Both bounds from the moments of r₁₂: masses 2 and 1 with the repulsion e^(−r)/(6r)

In the 3D continuum, two particles around a fixed centre have, in scaled units,
H = p₁²/4 + p₂²/2 − 1/r₁ − 1/r₂ + V, with V = e^(−r₁₂)/(6r₁₂).
Bound the lowest energy E.

Final and intermediate bounds are rounded outwards (lower ones down, upper ones up), with their terms rounded in the safe direction and Δ down. Gaps come from the printed bounds.

1. The bare state. Without V the ground state is φ = exp(−2r₁ − r₂), at −3/2, and the next level is 3/8 higher. That alone gives E ≥ −1.5. Convolving the two clouds gives u = r₁₂ the density −(128u/27 − 64u²/9)e^(−2u) + (128u/27 + 32u²/9)e^(−4u), so
⟨u⟩ = 185/108, ⟨u²⟩ = 15/4, ⟨u³⟩ = 1439/144, ⟨u⁴⟩ = 1005/32;
⟨ue^(u)⟩ = 24640/729, ⟨u²e^(u)⟩ = 104192/729, ⟨u³e^(u)⟩ = 179968/243, ⟨u⁴e^(u)⟩ ≈ 4553.062, ⟨u⁵e^(u)⟩ ≈ 32430.96;
⟨e^(−u)/u⟩ = 608/2025, ⟨e^(−u)⟩ = 832/3375, ⟨ue^(−u)⟩ ≈ 0.2855682, ⟨u²e^(−u)⟩ ≈ 0.4239838, ⟨u³e^(−u)⟩ ≈ 0.7660475.

2. Lower bounds. For any f(u), write ⟨f⟩φ as fφ plus a part orthogonal to φ. A state's overlap with the first is limited by its ⟨V⟩, and with the second by its excitation energy, through Cauchy–Schwarz. So E ≥ −3/2 + Δ whenever 0 < Δ < 3/8 and ⟨f⟩²/Δ ≥ ⟨f²/V⟩ + Var f/(3/8 − Δ).
f = 1 is Bazley's choice: ⟨1/V⟩ ≤ 202.80 allows Δ = 0.00493, so E ≥ −1.49507.
f = 1 − 0.17u: f² = 1 − 0.34u + 0.0289u², ⟨f⟩ ≥ 0.70879, ⟨f²/V⟩ ≤ 39.654 and Var f ≤ 0.02358. As 0.70879²/0.01264 ≥ 39.654 + 0.02358/(3/8 − 0.01264), E ≥ −1.48736.
f = 1 − 0.33u + 0.024u²: f² = 1 − 0.66u + 0.1569u² − 0.01584u³ + 0.000576u⁴, ⟨f⟩ ≥ 0.52472, ⟨f²/V⟩ ≤ 13.385 and Var f ≤ 0.04229. As 0.52472²/0.02038 ≥ 13.385 + 0.04229/(3/8 − 0.02038), E ≥ −1.47962.

3. Upper bounds. The trial state g(u)φ lies ⟨(3/4)g′² + Vg²⟩/⟨g²⟩ above −3/2.
g = 1: E ≤ −3/2 + 0.050042 ≤ −1.44995.
g = 1 + 0.06u: g² = 1 + 0.12u + 0.0036u² and g′² = 0.0036, so E ≤ −3/2 + (0.0027 + 0.055143)/1.2190 ≤ −1.45254.
g = 1 + 0.08u − 0.004u²: g² = 1 + 0.16u − 0.0016u² − 0.00064u³ + 0.000016u⁴ and g′² = 0.0064 − 0.00128u + 0.000064u², so E ≤ −3/2 + (0.003336 + 0.056496)/1.2621 ≤ −1.45259.

Result: −1.47962 ≤ E ≤ −1.45259. Relative to the trial energy's rise above step 1, 0.04741, the gaps are 89.6% (constant f), 73.3% (linear f) and 57.0% (quadratic f).

Second case. Two particles around a fixed centre have, in scaled units,
H = p₁²/4 + p₂²/2 − 1/r₁ − 1/r₂ + V, with V = e^(−r₁₂)/(10r₁₂).

1. The bare state. Without V the ground state is φ = exp(−2r₁ − r₂), at −3/2, and the next level is 3/8 higher. That alone gives E ≥ −1.5. Convolving the two clouds gives u = r₁₂ the density −(128u/27 − 64u²/9)e^(−2u) + (128u/27 + 32u²/9)e^(−4u), so
⟨u⟩ = 185/108, ⟨u²⟩ = 15/4, ⟨u³⟩ = 1439/144, ⟨u⁴⟩ = 1005/32;
⟨ue^(u)⟩ = 24640/729, ⟨u²e^(u)⟩ = 104192/729, ⟨u³e^(u)⟩ = 179968/243, ⟨u⁴e^(u)⟩ ≈ 4553.06, ⟨u⁵e^(u)⟩ ≈ 32431.0;
⟨e^(−u)/u⟩ = 608/2025, ⟨e^(−u)⟩ = 832/3375, ⟨ue^(−u)⟩ ≈ 0.285568, ⟨u²e^(−u)⟩ ≈ 0.423984, ⟨u³e^(−u)⟩ ≈ 0.766048.

2. Lower bounds. Now E ≥ −3/2 + Δ whenever 0 < Δ < 3/8 and ⟨f⟩²/Δ ≥ ⟨f²/V⟩ + Var f/(3/8 − Δ).
f = 1 is Bazley's choice: ⟨1/V⟩ ≤ 338.00 allows Δ = 0.00295, so E ≥ −1.49705.
f = 1 − 0.17u: f² = 1 − 0.34u + 0.0289u², ⟨f⟩ ≥ 0.70879, ⟨f²/V⟩ ≤ 66.090 and Var f ≤ 0.02358. As 0.70879²/0.00759 ≥ 66.090 + 0.02358/(3/8 − 0.00759), E ≥ −1.49241.
f = 1 − 0.33u + 0.024u²: f² = 1 − 0.66u + 0.1569u² − 0.01584u³ + 0.000576u⁴, ⟨f⟩ ≥ 0.52472, ⟨f²/V⟩ ≤ 22.309 and Var f ≤ 0.04229. As 0.52472²/0.01227 ≥ 22.309 + 0.04229/(3/8 − 0.01227), E ≥ −1.48773.

3. Upper bounds. The trial state g(u)φ lies ⟨(3/4)g′² + Vg²⟩/⟨g²⟩ above −3/2.
g = 1: E ≤ −3/2 + 0.030025 ≤ −1.46997.
g = 1 + 0.04u: g² = 1 + 0.08u + 0.0016u² and g′² = 0.0016, so E ≤ −3/2 + (0.0012 + 0.032043)/1.1430 ≤ −1.47091.
A quadratic term would gain less than 0.00005 (uncertified).

Result: −1.48773 ≤ E ≤ −1.47091. Relative to the trial energy's rise above step 1, 0.02909, the gaps are 89.9% (constant f), 73.9% (linear f) and 57.8% (quadratic f).

Third case. Two particles around a fixed centre have, in scaled units,
H = p₁²/4 + p₂²/2 − 1/r₁ − 1/r₂ + V, with V = e^(−r₁₂)/(20r₁₂).

1. The bare state. Without V the ground state is φ = exp(−2r₁ − r₂), at −3/2, and the next level is 3/8 higher. That alone gives E ≥ −1.5. Convolving the two clouds gives u = r₁₂ the density −(128u/27 − 64u²/9)e^(−2u) + (128u/27 + 32u²/9)e^(−4u), so
⟨u⟩ = 185/108, ⟨u²⟩ = 15/4, ⟨u³⟩ = 1439/144, ⟨u⁴⟩ = 1005/32;
⟨ue^(u)⟩ = 24640/729, ⟨u²e^(u)⟩ = 104192/729, ⟨u³e^(u)⟩ = 179968/243, ⟨u⁴e^(u)⟩ ≈ 4553.062, ⟨u⁵e^(u)⟩ ≈ 32430.96;
⟨e^(−u)/u⟩ = 608/2025, ⟨e^(−u)⟩ = 832/3375, ⟨ue^(−u)⟩ ≈ 0.2855682, ⟨u²e^(−u)⟩ ≈ 0.4239838, ⟨u³e^(−u)⟩ ≈ 0.7660475.

2. Lower bounds. Now E ≥ −3/2 + Δ whenever 0 < Δ < 3/8 and ⟨f⟩²/Δ ≥ ⟨f²/V⟩ + Var f/(3/8 − Δ).
f = 1 is Bazley's choice: ⟨1/V⟩ ≤ 676.00 allows Δ = 0.00147, so E ≥ −1.49853.
f = 1 − 0.17u: f² = 1 − 0.34u + 0.0289u², ⟨f⟩ ≥ 0.70879, ⟨f²/V⟩ ≤ 132.18 and Var f ≤ 0.02358. As 0.70879²/0.00379 ≥ 132.18 + 0.02358/(3/8 − 0.00379), E ≥ −1.49621.
f = 1 − 0.33u + 0.024u²: f² = 1 − 0.66u + 0.1569u² − 0.01584u³ + 0.000576u⁴, ⟨f⟩ ≥ 0.52472, ⟨f²/V⟩ ≤ 44.617 and Var f ≤ 0.04229. As 0.52472²/0.00615 ≥ 44.617 + 0.04229/(3/8 − 0.00615), E ≥ −1.49385.

3. Upper bounds. The trial state g(u)φ lies ⟨(3/4)g′² + Vg²⟩/⟨g²⟩ above −3/2.
g = 1: E ≤ −3/2 + 0.015013 ≤ −1.48498.
g = 1 + 0.02u: g² = 1 + 0.04u + 0.0004u² and g′² = 0.0004, so E ≤ −3/2 + (0.0003 + 0.015512)/1.0700 ≤ −1.48522.
A quadratic term would gain less than 0.00003 (uncertified).

Result: −1.49385 ≤ E ≤ −1.48522. Relative to the trial energy's rise above step 1, 0.01478, the gaps are 90.1% (constant f), 74.4% (linear f) and 58.4% (quadratic f).